Building the Kantorovich potential of five electrons on 9 sites of a triangular lattice

A finite lattice model has five electrons, at most one per site. Along two unit vectors at 60°, the sites are A (4,0), B (1,1), C (2,1), D (2,2), E (3,2), F (1,3), G (0,4), H (1,4), J (1,5):

       A
  B C
     D E
    F
   G H
      J

The Coulomb pair energy 120/r is rounded to w = 120, 69, 60, 45, 40, 33, 30, 28 at squared distances r² = 1, 3, 4, 7, 9, 13, 16, 19. The mean occupations are ρ = A 0.15, B 0.75, C 0.45, D 0.45, E 0.25, F 0.7, G 0.95, H 0.65, J 0.65. A plan is a mixture of configurations (lists of occupied sites) with these means, and V is the least mean repulsion of any plan. No quantum state with these occupations has less.

The pair energies are
   B   C   D   E   F   G   H   J
A 45  69  60  69  40  30  33  28
B    120  69  45  60  45  40  30
C        120  69  69  45  45  33
D            120 120  60  69  45
E                 69  45  60  45
F                    120 120  60
G                        120  69
H                            120

Given any potential u on the sites, call a configuration's repulsion minus its sum of u its net energy. If c is the lowest of the 126 net energies, averaging gives V ≥ c + Σ u_i ρ_i. Start from the Fermi–Amaldi potential, 4/5 of Σ_{j≠i} w_ij ρ_j, rounded: u = A 164, B 187, C 251, D 288, E 231, F 307, G 243, H 302, J 207. The lowest is CEFGJ, with c = 624 − 251 − 231 − 307 − 243 − 207 = −615, so V ≥ −615 + 1241.75 = 626.75.

If every lowest configuration has at most k electrons in a set S, but ρ(S) > k, raising u on S by δ gains δ(ρ(S) − k), until a fuller configuration ties. Each step scans many sets for an S with a large gain. It lists the configurations that are lowest, then one that ties with them soonest and its present net energy.
1. S = BCDFGHJ has ρ = 4.6 but gets 4 from CEFGJ. CDGHJ has 5 there, at 726 − 251 − 288 − 243 − 302 − 207 = −565, so δ = 50. Now u = (164, 237, 301, 338, 231, 357, 293, 352, 257), c = −815, V ≥ 656.75.
2. S = FGH has ρ = 2.3 but gets 2 from CDGHJ, CEFGJ. ACFGH has 3 there, at 691 − 164 − 301 − 357 − 293 − 352 = −776, so δ = 39. Now u = (164, 237, 301, 338, 231, 396, 332, 391, 257), c = −893, V ≥ 668.45.
3. S = BFG has ρ = 2.4 but gets at most 2 from ACFGH, CDGHJ, CEFGJ. BDFGJ has 3 there, at 678 − 237 − 338 − 396 − 332 − 257 = −882, so δ = 11. Now u = (164, 248, 301, 338, 231, 407, 343, 391, 257), c = −915, V ≥ 672.85.
4. S = BCGHJ has ρ = 3.45 but gets 3 from ACFGH, BDFGJ, CEFGJ. BDGHJ has 4 there, at 667 − 248 − 338 − 343 − 391 − 257 = −910, so δ = 5. Now u = (164, 253, 306, 338, 231, 407, 348, 396, 262), c = −930, V ≥ 675.1.
5. S = ABEFGHJ has ρ = 4.1 but gets 4 from ACFGH, BDFGJ, BDGHJ, CEFGJ. ABFGH has 5 there, at 653 − 164 − 253 − 407 − 348 − 396 = −915, so δ = 15. Now u = (179, 268, 306, 338, 246, 422, 363, 411, 277), c = −990, V ≥ 676.6.
6. S = BCDEFGH has ρ = 4.2 but gets 4 from ABFGH, ACFGH, BDFGJ, BDGHJ, CEFGJ. BCFGH has 5 there, at 784 − 268 − 306 − 422 − 363 − 411 = −986, so δ = 4. Now u = (179, 272, 310, 342, 250, 426, 367, 415, 277), c = −1006, V ≥ 677.4.
7. S = ABCDEFHJ has ρ = 4.05 but gets 4 from ABFGH, ACFGH, BCFGH, BDFGJ, BDGHJ, BEFGH, CEFGH, CEFGJ. BCFHJ has 5 there, at 697 − 272 − 310 − 426 − 415 − 277 = −1003, so δ = 3. Now u = (182, 275, 313, 345, 253, 429, 367, 418, 280), c = −1018, V ≥ 677.55.
8. S = ABCDE has ρ = 2.05 but gets 2 from ABFGH, ACFGH, BCFGH, BCFHJ, BDFGJ, BDGHJ, BEFGH, CEFGH, CEFGJ. ABDGH has 3 there, at 571 − 182 − 275 − 345 − 367 − 418 = −1016, so δ = 2. Now u = (184, 277, 315, 347, 255, 429, 367, 418, 280), c = −1022, V ≥ 677.65.

The lowest configurations can now be mixed into ρ, and such a plan attains the bound:
probability | configuration | repulsion | sum of u
0.25 | BDGHJ | 69 + 45 + 40 + 30 + 60 + 69 + 45 + 120 + 69 + 120 = 667 | 1689
0.2 | CEFGJ | 69 + 69 + 45 + 33 + 69 + 45 + 45 + 120 + 60 + 69 = 624 | 1646
0.15 | BCFGH | 120 + 60 + 45 + 40 + 69 + 45 + 45 + 120 + 120 + 120 = 784 | 1806
0.15 | BDFGJ | 69 + 60 + 45 + 30 + 120 + 60 + 45 + 120 + 60 + 69 = 678 | 1700
0.05 | ABDGH | 45 + 60 + 30 + 33 + 69 + 45 + 40 + 60 + 69 + 120 = 571 | 1593
0.05 | ABFGH | 45 + 40 + 30 + 33 + 60 + 45 + 40 + 120 + 120 + 120 = 653 | 1675
0.05 | ACFGH | 69 + 40 + 30 + 33 + 69 + 45 + 45 + 120 + 120 + 120 = 691 | 1713
0.05 | BCFHJ | 120 + 60 + 40 + 30 + 69 + 45 + 33 + 120 + 60 + 120 = 697 | 1719
0.05 | BEFGH | 45 + 60 + 45 + 40 + 69 + 45 + 60 + 120 + 120 + 120 = 724 | 1746
Hence V = 0.25·667 + 0.2·624 + 0.15·784 + 0.15·678 + 0.05·571 + 0.05·653 + 0.05·691 + 0.05·697 + 0.05·724 = 677.65, which is 98.12 below the mean field, Σ_{i<j} w_ij ρ_i ρ_j = 775.77. Relative to that 98.12, the gap was 52% initially, 9.4% after step 2, 2.6% after step 4, 0.25% after step 6 and 0.10% after step 7.